30 free fermions in a polyomino of 13 squares

A · · · B
C D · · E
F G H I J
K L · M ·

A to M are unit squares. Spinless fermions fill the lowest 30 levels λₙ of the continuum −∇² in their union, which has hard walls. Bound each level and the total energy. Which level is sin πx sin πy?

Bounds are rounded outwards (lower ones down, upper ones up). Gaps and percentages come from the printed bounds.

With area 13, the Li–Yau bound on the sum is 2π×30²/13 ≥ 434.9. Cutting the region into rectangles, and freeing each side that isn't entirely wall, lowers every level. A rectangle's levels are π² times the sum of (half-waves/length)² along x and y:

piece | size | hard on | levels/π²
A | 1×1 | left, right, top | 1 + (1/2)² = 5/4; 1 + (3/2)² = 13/4; too high: 2² + (1/2)² = 17/4
BE | 1×2 | left, right, top | 1 + (1/4)² = 17/16; 1 + (3/4)² = 25/16; 1 + (5/4)² = 41/16; too high: 1 + (7/4)² = 65/16
CDFGKL | 2×3 | left, bottom | (1/4)² + (1/6)² = 13/144; (1/4)² + (1/2)² = 5/16; (3/4)² + (1/6)² = 85/144; (1/4)² + (5/6)² = 109/144; (3/4)² + (1/2)² = 13/16; (3/4)² + (5/6)² = 181/144; (1/4)² + (7/6)² = 205/144; (5/4)² + (1/6)² = 229/144; (5/4)² + (1/2)² = 29/16; (3/4)² + (7/6)² = 277/144; (5/4)² + (5/6)² = 325/144; (1/4)² + (3/2)² = 37/16; (3/4)² + (3/2)² = 45/16; (5/4)² + (7/6)² = 421/144; (7/4)² + (1/6)² = 445/144; too high: (7/4)² + (1/2)² = 53/16
H | 1×1 | bottom, top | 0 + 1 = 1; 1 + 1 = 2; too high: 0 + 2² = 4
I | 1×1 | top | 0 + (1/2)² = 1/4; 1 + (1/2)² = 5/4; 0 + (3/2)² = 9/4; 1 + (3/2)² = 13/4; too high: 2² + (1/2)² = 17/4
J | 1×1 | right, bottom | (1/2)² + (1/2)² = 1/2; (1/2)² + (3/2)² = 5/2; (3/2)² + (1/2)² = 5/2; too high: (3/2)² + (3/2)² = 9/2
M | 1×1 | left, right, bottom | 1 + (1/2)² = 5/4; 1 + (3/2)² = 13/4; too high: 2² + (1/2)² = 17/4

Hard partitions raise every level:

piece | size | levels/π²
A, H | 1×1 | 1 + 1 = 2; too high: 1 + 2² = 5
BEJ | 1×3 | 1 + (1/3)² = 10/9; 1 + (2/3)² = 13/9; 1 + 1 = 2; 1 + (4/3)² = 25/9; 1 + (5/3)² = 34/9; 2² + (1/3)² = 37/9; 2² + (2/3)² = 40/9; too high: 1 + 2² = 5
CDFGKL | 2×3 | (1/2)² + (1/3)² = 13/36; (1/2)² + (2/3)² = 25/36; 1 + (1/3)² = 10/9; (1/2)² + 1 = 5/4; 1 + (2/3)² = 13/9; 1 + 1 = 2; (1/2)² + (4/3)² = 73/36; (3/2)² + (1/3)² = 85/36; (3/2)² + (2/3)² = 97/36; 1 + (4/3)² = 25/9; (1/2)² + (5/3)² = 109/36; (3/2)² + 1 = 13/4; 1 + (5/3)² = 34/9; (3/2)² + (4/3)² = 145/36; 2² + (1/3)² = 37/9; (1/2)² + 2² = 17/4; 2² + (2/3)² = 40/9; too high: 1 + 2² = 5
IM | 1×2 | 1 + (1/2)² = 5/4; 1 + 1 = 2; 1 + (3/2)² = 13/4; 2² + (1/2)² = 17/4; too high: 1 + 2² = 5

Crouzeix–Raviart levels μₙ on triangles of diameter at most h give 1/λₙ ≤ 1/μₙ + (0.1893h)² (Liu). This proves λ₃₅ ≥ 44.3, which lets the Lehmann–Goerisch method turn 34 piecewise polynomial Ritz functions into lower bounds. Level by level, there are four lower bounds and two upper ones:

n | ≥ cut | ≥ enclosing 5×4 box | ≥ Liu | ≥ Lehmann | ≤ Ritz | ≤ partitioned
1 | 0.89 | 1.01 | 3.20 | 3.2218 | 3.2219 | 3.57
2 | 2.46 | 2.19 | 6.46 | 6.4905 | 6.4906 | 6.86
3 | 3.08 | 2.86 | 7.58 | 7.6901 | 7.6903 | 10.97
4 | 4.93 | 4.04 | 8.86 | 8.9527 | 8.9528 | 10.97
5 | 5.82 | 4.16 | 10.35 | 10.4345 | 10.4346 | 12.34
6 | 7.47 | 5.94 | 11.05 | 11.1376 | 11.1378 | 12.34
7 | 8.01 | 6.02 | 12.53 | 12.6157 | 12.6158 | 14.26
8 | 9.86 | 6.93 | 13.08 | 13.1648 | 13.1649 | 14.26
9 | 10.48 | 7.13 | 13.89 | 13.9893 | 13.9894 | 19.74
10 | 12.33 | 8.78 | 15.08 | 15.1834 | 15.1835 | 19.74
11 | 12.33 | 9.10 | 16.91 | 17.0251 | 17.0252 | 19.74
12 | 12.33 | 10.26 | 17.65 | 17.7946 | 17.7947 | 19.74
13 | 12.40 | 10.48 | 19.58 | 19.7392 | 19.7393 | 19.74
14 | 14.05 | 11.44 | 19.60 | 19.7663 | 19.7665 | 20.02
15 | 15.42 | 11.86 | 20.85 | 21.0565 | 21.0566 | 23.31
16 | 15.69 | 12.33 | 23.83 | 24.1078 | 24.1079 | 26.60
17 | 17.88 | 13.42 | 24.71 | 25.0181 | 25.0183 | 27.42
18 | 18.98 | 14.82 | 26.14 | 26.4425 | 26.4428 | 27.42
19 | 19.73 | 15.42 | 26.68 | 26.9655 | 26.9658 | 29.89
20 | 22.20 | 15.81 | 28.17 | 28.5510 | 28.5513 | 32.08
21 | 22.27 | 16.18 | 28.29 | 28.6893 | 28.6896 | 32.08
22 | 22.82 | 16.67 | 29.61 | 30.0042 | 30.0046 | 37.29
23 | 24.67 | 17.00 | 32.66 | 33.1463 | 33.1471 | 37.29
24 | 24.67 | 18.97 | 33.05 | 33.5012 | 33.5023 | 39.76
25 | 25.29 | 19.73 | 35.17 | 35.8385 | 35.8404 | 40.58
26 | 27.75 | 19.76 | 35.94 | 36.6191 | 36.6217 | 40.58
27 | 28.85 | 19.96 | 36.73 | 37.4157 | 37.4179 | 41.95
28 | 30.49 | 21.73 | 38.04 | 38.6649 | 38.6695 | 41.95
29 | 32.07 | 21.81 | 39.34 | 40.1616 | 40.1666 | 43.87
30 | 32.07 | 22.60 | 40.43 | 41.2462 | 41.2532 | 43.87

Below, bracketing sums the cut and partitioned columns, and the finer Liu row and the last row sum theirs. The other rows are separate runs. Rows with a polynomial degree use Lehmann–Goerisch and Ritz, on meshes that are plain or graded towards the re-entrant corners. Liu's totals are compared with the last upper bound.

method | size | total ≥ | total ≤ | gap/upper | time
bracketing | 7 and 5 pieces | 497 | 771 | 36% | –
Liu, h = 0.35 | 576 edges | 572.2 | – | 16% | 90 ms
Liu, h = 0.088 | 9792 edges | 675.4 | – | 1.4% | 1.9 s
degree 2 | 161 functions | no bound, as Ritz value 34 is 48.60 | 730.3 | – | 20 ms
degree 3 | 397 functions | no bound, as Ritz value 34 is 44.55 | 688.8 | – | 40 ms
degree 3, graded | 1009 functions | 624 | 687 | 9.2% | 0.2 s
degree 5, graded | 4661 functions | 684.634 | 684.663 | 0.0042% | 0.7 s

The function sin πx sin πy vanishes on every grid line, so 2π² = 19.739… is an exact level. Only the enclosure of λ₁₃ contains it, so it is that level, and simple. It has 13 nodal domains, which is all that Courant's theorem allows.